Diffusion coefficient of an exclusion process whose hops depend on four neighbours

Each site of an infinite chain is empty (0) or holds a particle (1). Strings of adjacent sites change at these rates:
001000 ⇌ 000100: 5 both ways
001001 ⇌ 000101: 2 both ways
001010 ⇌ 000110: 2 both ways
001011 ⇌ 000111: 1 both ways
011000 ⇌ 010100: 2 both ways
011001 ⇌ 010101: 1 both ways
011010 ⇌ 010110: 1 both ways
011011 ⇌ 010111: 1 both ways
101000 ⇌ 100100: 2 both ways
101001 ⇌ 100101: 1 both ways
101010 ⇌ 100110: 1 both ways
101011 ⇌ 100111: 1 both ways
111000 ⇌ 110100: 1 both ways
111001 ⇌ 110101: 1 both ways
111010 ⇌ 110110: 1 both ways
111011 ⇌ 110111: 1 both ways
In equilibrium the sites are independent, and 0, 1 have probabilities 2/3, 1/3. Particles are conserved, so there is no gap: if nothing else is conserved, hydrodynamics predicts that a wave of small wave number k relaxes at the rate Dk². Bound the Green–Kubo coefficient D.

Bounds are rounded outwards (lower ones down, upper ones up). Percentages come from the printed bounds, and the one after “at least” is rounded down.

The density is 1/3, and the particle number's variance per site is χ = 2/9. By the Varadhan–Spohn formula, Dχ is the infimum of ΣPc(d + δG)². The sum is over the forward moves, of probability P, rate c and particle displacement d, and δG is the change in any weighted count G of local patterns. G = 0 gives Dχ ≤ (32/729)(5) + (16/729)(2) + (16/729)(2) + (8/729) + (16/729)(2) + (8/729) + (8/729) + (4/729) + (16/729)(2) + (8/729) + (8/729) + (4/729) + (8/729) + (4/729) + (4/729) + (2/729) = 118/243, so D ≤ 59/27.

Upper bounds. Let N count a pattern, with * for any site. Scaling one count optimally removes b²/A, where b = ΣPc·d·δG and A = ΣPc·δG². For G = N(1**11) − N(11**1), the flux Pc, in units of 1/59049, splits by (d, δG) as (1, −2): 64, (1, −1): 3360, (1, 0): 20226, (1, 1): 4832, (1, 2): 192. The distinct gains from a pattern of up to 5 sites that contains no 0, alone or less its mirror image:
G | b | A | D ≤
N(1**11) | 32/2187 | 0.1142 | 2.177
N(1*111) | 16/6561 | 160/6561 | 2.185
N(1**11) − N(11**1) | 64/2187 | 1024/6561 | 2.161
N(1*111) − N(111*1) | 32/6561 | 272/6561 | 2.183
Together, N(1**11) − N(11**1) and N(1*11) − N(11*1) have A = [[1024,−208], [−208,912]]/6561 and b = (64/2187, 0). The weights −A⁻¹b = (−0.197, −0.0448) remove b·A⁻¹b, and give D ≤ 2.160.

Lower bounds. Take other reversible rates a, of either sign, on the same moves, such that forward minus backward rates in a window equal h(window less its last site) − h(window less its first). Then ΣPa·δG = 0 for every G, and Cauchy–Schwarz gives Dχ ≥ (ΣPad)²/Σ(Pa²/c).
With each rule padded to 6 sites, take a = 9 for 001000→000100, 6 for 001001→000101, 5 for 001010→000110, 4 for 001011→000111, 5 for 011000→010100, 2 for 011001→010101, 3 for 011010→010110, 2 for 011011→010111, 6 for 101000→100100, 3 for 101001→100101, 2 for 101010→100110, 1 for 101011→100111, 4 for 111000→110100, 1 for 111001→110101, 2 for 111010→110110, 1 for 111011→110111. Then h = 9[**1**] − 3[**1*1] − 4[**11*] + 2[**111] + 3[*1**1] + [*1*1*] − 2[*1*11] − 4[*11**] + 2[*111*] + 3[1**1*] − 3[1*1**] − 2[11*1*] + 2[111**], where brackets test a pattern. So Dχ ≥ (10/9)²/(3334/1215), and D ≥ 2.024.

Optimizing over all patterns, or all such rates, within a window:
sites | independent choices of a | D ≥ | D ≤ | seconds
2 | – | – | 2.186 | <0.01
3 | – | – | 2.186 | <0.01
4 | – | – | 2.186 | <0.01
5 | – | – | 2.160 | 0.01
6 | 4 | 2.025 | 2.131 | 0.03
7 | – | – | 2.124 | 0.2
8 | 10 | 2.066 | 2.121 | 0.6
10 | 32 | 2.088 | – | 1

So 2.088 ≤ D ≤ 2.121, a width of 1.6% of the upper bound. The uncorrelated estimate G = 0 is too high by at least 3.0%. With the same rates at other densities (a on 8 sites, G on 7):
density | bound from G = 0 | D ≥ | D ≤
1/19 | 4.402 | 4.386 | 4.396
1/7 | 3.519 | 3.453 | 3.491
3/5 | 1.256 | 1.197 | 1.222
9/11 | 1.025 | 1.015 | 1.019